Weighted clusters for the SU(4) Heisenberg model on the honeycomb lattice

SU(4) spins, each with four colours, sit on the infinite honeycomb lattice. Its 2D cell has two sites (A1, A2), and A2(−1,0) is A2 shifted by (−1,0) cells. Each cell's three bonds are equivalent, with J = 1: A1–A2, A1–A2(−1,0), A1–A2(0,−1).
H = Σ J Pᵢⱼ counts each bond once. Pᵢⱼ swaps two sites' colours. Bound the ground-state energy per site, e.

Bounds are rounded outwards (lower ones down, upper ones up), and a tiny safety margin can shift even round values. Gaps and percentages come from the printed numbers.

Let p be the mean of ⟨P⟩ over the bonds. Then e = 1.5 p. The contents of Young diagrams with at most four rows show p ≥ −1 on a bond. Multiplying by 1.5 gives e ≥ −1.5000.

Any state bounds e from above. These repeat a unit along the given cell vectors, perhaps with commuting or disjoint gates on top, so that interval arithmetic can evaluate them on the infinite lattice.
optimized unit | repeated by | e ≤
two unentangled spins | (1,0) (0,1) | 10⁻⁶
one 8-site cluster | (2,0) (0,2) | −0.7083
one 8-site cluster joined by three 2-site gates | (2,−2) (1,1) | −0.7666

For Anderson's cluster bound, spread one cell's total coupling, 3 for p, over the matching terms in a cluster, to make an operator W. Averaged over its symmetry copies, ⟨W⟩ = 2e in the ground state, so e ≥ λ/2 for its lowest eigenvalue λ. The weights can be tuned, and other terms added with weights that cancel over equivalent places, since neither changes that average. These are five of 18 clusters tried with tuned weights, each the best trade-off of bound and simplicity in its size range, except IV, picked as a weaker contrast:
I, A1 with two of its three neighbours and two further sites: A1, A2(−1,0), A2(0,−1), A1(1,−1), A1(−1,1)
II, a hexagon: A1, A2, A1(1,0), A2(1,−1), A1(1,−1), A2(0,−1)
III, A1 with its three neighbours and four further sites: A1, A2, A2(−1,0), A2(0,−1), A1(1,−1), A1(−1,1), A1(−1,0), A1(0,−1)
IV, a hexagon with two of its six neighbours: A1, A2, A1(1,0), A2(1,−1), A1(1,−1), A2(0,−1), A1(0,1), A2(1,−2)
V, A1 with its three neighbours and six further sites: A1, A2, A2(−1,0), A2(0,−1), A1(1,0), A1(−1,0), A1(0,1), A1(0,−1), A1(1,−1), A1(−1,1)

The table has certified lower bounds on e, with the number of free weights in brackets. The gap is from a row's best bound to the best trial state's energy, relative to 1.1416, that state's depth below the infinite-temperature energy 0.375.
cluster | sites | bonds | equal weights | tuned weights | added pair terms | added three-site terms | gap | seconds
I | 5 | 4 | −1.3568 | −1.3501 (1) | −1.3501 (2) | −1.3501 (4) | 51% | 0.2
II | 6 | 6 | −1.1514 | none free | none free | none free | 34% | 0.1
III | 8 | 7 | −1.2099 | −1.1028 (3) | −1.0394 (10) | −1.0331 (26) | 23% | 2
IV | 8 | 8 | −1.2360 | −1.1510 (2) | −1.0760 (5) | −1.0738 (10) | 27% | 1
V | 10 | 9 | −1.2182 | −1.0803 (1) | −1.0069 (4) | not run | 21% | 4
On V, tuned weights close 31% of the gap from −1.2182 and added pair terms 16%.

Number the sites of V from 1 to 10. Each row's terms share its weight evenly.
for | terms | equal weight | mean in a ground state of that W | tuned weight
p | 1–2, 1–3, 1–4 | 1 | −0.510 | 2
p | 2–5, 2–7, 3–6, 3–10, 4–8, 4–9 | 2 | −0.963 | 1
Equal weights let p be −0.963 on 2–5 but −0.510 on the equivalent 1–2. Tuning gives these two terms the weights 0.17 and 0.67, and both means become −0.720 in a mixture of the tuned W's lowest states. For the Young diagrams [3,3,3,1], [3,3,2,2], [4,2,2,2], [4,3,2,1], [5,2,2,1], W's lowest levels are −2.1614, −2.1106, −2.0916, −2.0794, −2.0564, and no other sector goes below the least of them. With these rounded weights, interval Cholesky factorization proves W ≥ −2.1614, so e ≥ −1.0807. The table's −1.0803 comes from a separate certificate, with the weights tuned to seven decimals.

That optimum still tells apart operators that the lattice makes equivalent. Added terms equalize the set below.
added terms | mean beforehand | weight
P on 1–5, 1–6, 1–7, 1–8, 1–9, 1–10 | 0.010 | 0.283
P on 2–3, 2–4, 3–4 | −0.184 | −0.166
P on 5–7, 6–10, 8–9 | −1.000 | −0.183
P on 5–9, 6–8, 7–10 | 0.203 | 0.066
The two earlier weights are now 1.795, 1.205. With this rounding, W ≥ −2.0143, so e ≥ −1.0072, a gain of 0.0735. The table's −1.0069 comes from a separate certificate, with the weights tuned to seven decimals.

The best lower bound is the table's entry for V with added pair terms, whose certificate isn't printed. So −1.0069 ≤ e ≤ −0.7666, which is 0.7666 to 1.0069 below the unentangled state's 0. Diagonalizing 8 sites with periods (2,−2) (1,1) gives an uncertified −1.0699, which the lower bound rules out for the infinite lattice.